Temple and Lehmann bounds for a charge with two screening lengths in the s wave

In the continuum in three dimensions, H = −½∇² + V(r) in atomic units, with V(r) = −(4e^(−r) + 10e^(−10r))/r. Bound the lowest level E with ℓ = 0, using N-term polynomials in r times r e^(−12.5r) or in r² times r e^(−35r²) as reduced radial functions. Errors are relative to the binding energy.

Bounds are rounded outwards (lower ones down, upper ones up), and Temple's parameter ρ is rounded down. Errors and the gap come from the printed numbers.

Temple's bound, E ≥ ⟨H⟩ − σ²/(ρ − ⟨H⟩) with σ² = ⟨H²⟩ − ⟨H⟩², follows from (H − E)(H − ρ) ≥ 0. It needs a ρ above ⟨H⟩ and no higher than the rest of this sector's spectrum. Interval arithmetic shows V ≥ −4.66 − 6.5306895/sinh²(7.3r) − 306.8145105 sech²(7.3r). That Pöschl–Teller potential, a constant plus ½[α²s(s − 1)/sinh²(αr) − α²b(b + 1) sech²(αr)] with α = 7.3, s = 0.57 and b = 2.93, adds ½[−α²(b − s − 2n)²] to that constant for n nodes. It therefore has its second level at −4.66 + ½[−(7.3·0.36)²] ≈ −8.11, so take ρ = −9. For reference, node counting gives −32.3916127 < E < −32.3916126. The tables give the N-term Ritz upper bound, that state's variance and Temple bound, and Lehmann's lower bound. Brackets give errors from the middle of the node count's interval.

For u = r e^(−12.5r), Hu/u = 12.5/r − 78.125 − 4e^(−r)/r − 10e^(−10r)/r. ⟨1/r⟩ = 25/2 = 12.5, ⟨e^(−r)/r⟩ = 15625/1352 ≈ 11.55695 and ⟨e^(−10r)/r⟩ = 625/98 ≈ 6.377551, so ⟨H⟩ ≈ −31.8783. The square is 156.25/r² − 1953.125/r + 6103.515625 − 100e^(−r)/r² + 625e^(−r)/r + 16e^(−2r)/r² − 250e^(−10r)/r² + 1562.5e^(−10r)/r + 80e^(−11r)/r² + 100e^(−20r)/r², so ⟨H²⟩ ≈ 48828.125 − 24414.063 + 6103.516 − 30048.077 + 7223.095 + 4629.630 − 55803.571 + 9964.923 + 17361.111 + 17361.111 ≈ 1205.80 and σ² ≈ 189.57. Temple subtracts 189.57/22.878 ≈ 8.286.
With u normalized and ru added, the matrices of 1, H and H² are S ≈ [[1, 0.12], [0.12, 0.0192]], H ≈ [[−31.8783, −4.0753], [−4.0753, −0.222676]] and G ≈ [[1205.8, 252.809], [252.809, 146.737]]. From the unrounded entries, Ritz's equation is λ² − 29.8609λ − 1981.15 ≈ 0. Lehmann's bound, the best Temple bound in the span, is the root below ρ of det(G − ρH − λ(H − ρS)), here λ² − 263.363λ − 11018.4 ≈ 0.
N | Ritz | its σ² | its Temple bound | Lehmann
1 | −31.87 (1.6%) | 190 | −40.2 (24%) | −40.2 (24%)
2 | −32.01 (1.2%) | 331 | −46.4 (43%) | −36.8 (14%)
3 | −32.3877 (0.012%) | 12.3 | −32.92 (1.6%) | −32.55 (0.49%)
4 | −32.3885 (0.0096%) | 7.20 | −32.70 (0.95%) | −32.436 (0.14%)
6 | −32.391564 (0.00015%) | 0.215 | −32.4008 (0.028%) | −32.3927 (0.0034%)
8 | −32.3916112 (4.5×10⁻⁶%) | 0.00899 | −32.39200 (0.0012%) | −32.391650 (0.00012%)
At N = 8 (0.1 s), the Ritz state's innermost 1% of probability carries 88% of σ², and its outermost 1% carries 1%. The node count's ρ = −0.8 would take Lehmann's bound to −32.391634 (0.000066%).

For u = r e^(−35r²), Hu/u = 105 − 2450r² − 4e^(−r)/r − 10e^(−10r)/r. ⟨r²⟩ = 3/140 ≈ 0.02142857, ⟨e^(−r)/r⟩ ≈ 8.504714 and ⟨e^(−10r)/r⟩ ≈ 3.751969, so ⟨H⟩ ≈ −19.0385. The square is 11025 − 514500r² + 6002500r⁴ − 840e^(−r)/r + 19600r e^(−r) + 16e^(−2r)/r² − 2100e^(−10r)/r + 49000r e^(−10r) + 80e^(−11r)/r² + 100e^(−20r)/r², so ⟨H²⟩ ≈ 11025.00 − 11025.00 + 4593.75 − 7143.96 + 2258.79 + 1967.23 − 7879.13 + 1573.32 + 6082.84 + 5314.25 ≈ 6767.1 and σ² ≈ 6404.6. Temple subtracts 6404.6/10.039 ≈ 638.0.
Adding r²u gives S ≈ [[1, 0.0214286], [0.0214286, 0.000765306]], H ≈ [[−19.0385, −0.407062], [−0.407062, 0.010599]] and G ≈ [[6767.08, 46.0219], [46.0219, 3.10834]]. From the unrounded entries, Ritz's equation is λ² − 44.0158λ − 1200.47 ≈ 0. Lehmann's is λ² + 457.599λ − 87328.4 ≈ 0.
N | Ritz | its σ² | its Temple bound | Lehmann
1 | −19.03 (41%) | 6400 | −658 (1930%) | −658 (1930%)
2 | −19.038 (41%) | 6412 | −658 (1930%) | −603 (1760%)
3 | −25.72 (21%) | 6508 | −415 (1180%) | −322 (894%)
4 | −26.0 (20%) | 6950 | −435 (1240%) | −317 (879%)
6 | −28.23 (13%) | 7340 | −410 (1170%) | −263 (712%)
8 | −29.33 (9.5%) | 7530 | −400 (1130%) | −239 (638%)
At N = 8 (2.2 s), the Ritz state's innermost 1% of probability carries 82% of σ², and its outermost 1% carries under 1%.

With ρ = −9, the tables give at best −32.391650 ≤ E ≤ −32.3916112, a gap of 0.00012%.